Classical spins with pseudo-dipolar and single-ion terms on the triangular lattice, with J₁, J₂, P₂ and A

The infinite triangular lattice consists of the integer points (x, y), with metric R² = x² + xy + y². Each site has a classical unit vector S in three dimensions, and each pair of class 1 has the energy J₁ S·S′ and each pair of class 2 has the energy J₂ S·S′ + P₂(n·S)(n·S′). For the separation (x, y) from S to S′, n is the shortest integer vector along (x + y, −x, −y). Each site adds A(S_x + S_y + S_z)².

class | R² | example | pairs per site
1 | 1 | (0,0) to (1,0) | 3
2 | 3 | (0,0) to (1,1) | 3

Bound the ground-state energy per site, E₀, for (J₁, J₂, P₂, A) = (−4, −2, 2, −1), (1, 1, 2, 1), (1, 3, −1, −3) and (−4, 1, 1, −1).

Decimal bounds are rounded outwards (lower ones down, upper ones up). Gaps come from the printed bounds.

The Luttinger–Tisza method relaxes |S| = 1 on every site to ⟨|S|²⟩ = 1 on average. The energy is then a quadratic form in Fourier modes, so E₀ ≥ min λ(k), where λ is the lowest eigenvalue of Λ = ½ Σ M e^(ik·r), summed over the separations r, with M the matrix of a bond S·MS′ (and twice the single-ion matrix at r = 0). Here k·r = ux + vy. The nonzero upper entries are
Λ(x,x) = J₁(cos u + cos(u−v) + cos v) + J₂(cos(2u−v) + cos(u+v) + cos(u−2v)) + P₂(cos(2u−v) + 4cos(u+v) + cos(u−2v)) + A
Λ(x,y) = −P₂(2cos(2u−v) + 2cos(u+v) − cos(u−2v)) + A
Λ(x,z) = P₂(cos(2u−v) − 2cos(u+v) − 2cos(u−2v)) + A
Λ(y,y) = J₁(cos u + cos(u−v) + cos v) + J₂(cos(2u−v) + cos(u+v) + cos(u−2v)) + P₂(4cos(2u−v) + cos(u+v) + cos(u−2v)) + A
Λ(y,z) = −P₂(2cos(2u−v) − cos(u+v) + 2cos(u−2v)) + A
Λ(z,z) = J₁(cos u + cos(u−v) + cos v) + J₂(cos(2u−v) + cos(u+v) + cos(u−2v)) + P₂(cos(2u−v) + cos(u+v) + 4cos(u−2v)) + A

Symmetric points of the zone, with some exact eigenvalues, are:
k₁ = (0°, 0°): 3J₁ + 3J₂ + 3A, 3J₁ + 3J₂ + 9P₂ (×2)
k₂ = (180°, 0°): −J₁ − J₂ − 9P₂, 3P₂ − J₁ − J₂, 3A − J₁ − J₂
k₃ = (−120°, 120°): (6J₂ + 6A − 3J₁)/2, (6J₂ + 18P₂ − 3J₁)/2 (×2)

For (−4, −2, 2, −1), the largest singular value of M is 4 in class 1 and 10 in class 2, and the single-ion term is at least −3, so term by term E₀ ≥ −3·4 − 3·10 − 3 = −45.
In floating point, λ = −21, −12, −3 at the symmetric points. The least found is −21, at k₁. A grid of N steps along each reciprocal period misses at most B(2π/N)²/8, where B sums bounds on Λ's second derivatives in those phases. With B = 152, the grids N = 8, 64, 8192 (refined only where needed, in interval arithmetic) each have the least λ = −21, and so prove E₀ ≥ −32.8, −21.19, −21.0001.
Parallel spins along (−1,−1,−1) have energies per site, coupling by coupling, of (−12, −6, 0, −3) and E = −21. So −21.0001 ≤ E₀ ≤ −21. Relative to the size of the upper bound, the gaps were 114% (terms) and 0.00048% (Luttinger–Tisza, all from the grid and rounding).

For (1, 1, 2, 1), the largest singular value of M is 1 in class 1 and 13 in class 2, and the single-ion term is at least 0, so term by term E₀ ≥ −3·1 − 3·13 = −42.
Here λ = 9, −20, 9/2 at the symmetric points. The least found is −20, at k₂. With B = 176, the grids N = 8, 64, 8192 each have the least λ = −20, and so prove E₀ ≥ −33.6, −20.22, −20.0001.
Collinear spins with periods (1,0), (−1,2), pointing along [−1,1,0] at (0,0); [1,−1,0] at (0,1), have energies (−1, −1, −18, 0) and E = −20. So −20.0001 ≤ E₀ ≤ −20. The gaps were 110% (terms) and 0.00050% (Luttinger–Tisza, all from the grid and rounding).

For (1, 3, −1, −3), the largest singular value of M is 1 in class 1 and 3 in class 2, and the single-ion term is at least −9, so term by term E₀ ≥ −3·1 − 3·3 − 9 = −21.
Here λ = 3, −13, −3/2 at the symmetric points. The least found is −41/3, at k = (131.8°, 0°). With B = 64, the grids N = 8, 64, 8192 have the least λ = −13.6569, −13.6604, −13.66667, and so prove E₀ ≥ −18.6, −13.738, −13.6667. The eigenvector there is linearly polarized.
Collinear spins with periods (1,0), (−1,2), pointing along [1,1,1] at (0,0); [−1,−1,−1] at (0,1), have energies (−1, −3, 0, −9) and E = −13. So −13.6667 ≤ E₀ ≤ −13. The gaps were 62% (terms) and 5.1% (Luttinger–Tisza).

For (−4, 1, 1, −1), the largest singular value of M is 4 in class 1 and 7 in class 2, and the single-ion term is at least −3, so term by term E₀ ≥ −3·4 − 3·7 − 3 = −36.
Here λ = −12, −6, 6 at the symmetric points. The least found is −13.0089, at k = (103.2°, 51.6°). With B = 108, the grids N = 8, 64, 8192 have the least λ = −12.4350, −12.9959, −13.00888, and so prove E₀ ≥ −20.8, −13.13, −13.0089. The eigenvector there is linearly polarized.
Noncoplanar spins, optimized in the 36-site cell with periods (−2,4), (9,0) (directions not listed), have energies (−5.633426, 0.137683, −5.821352, −0.915395) and E ≤ −12.2324. So −13.0089 ≤ E₀ ≤ −12.2324. The gaps were 194% (terms) and 6.3% (Luttinger–Tisza).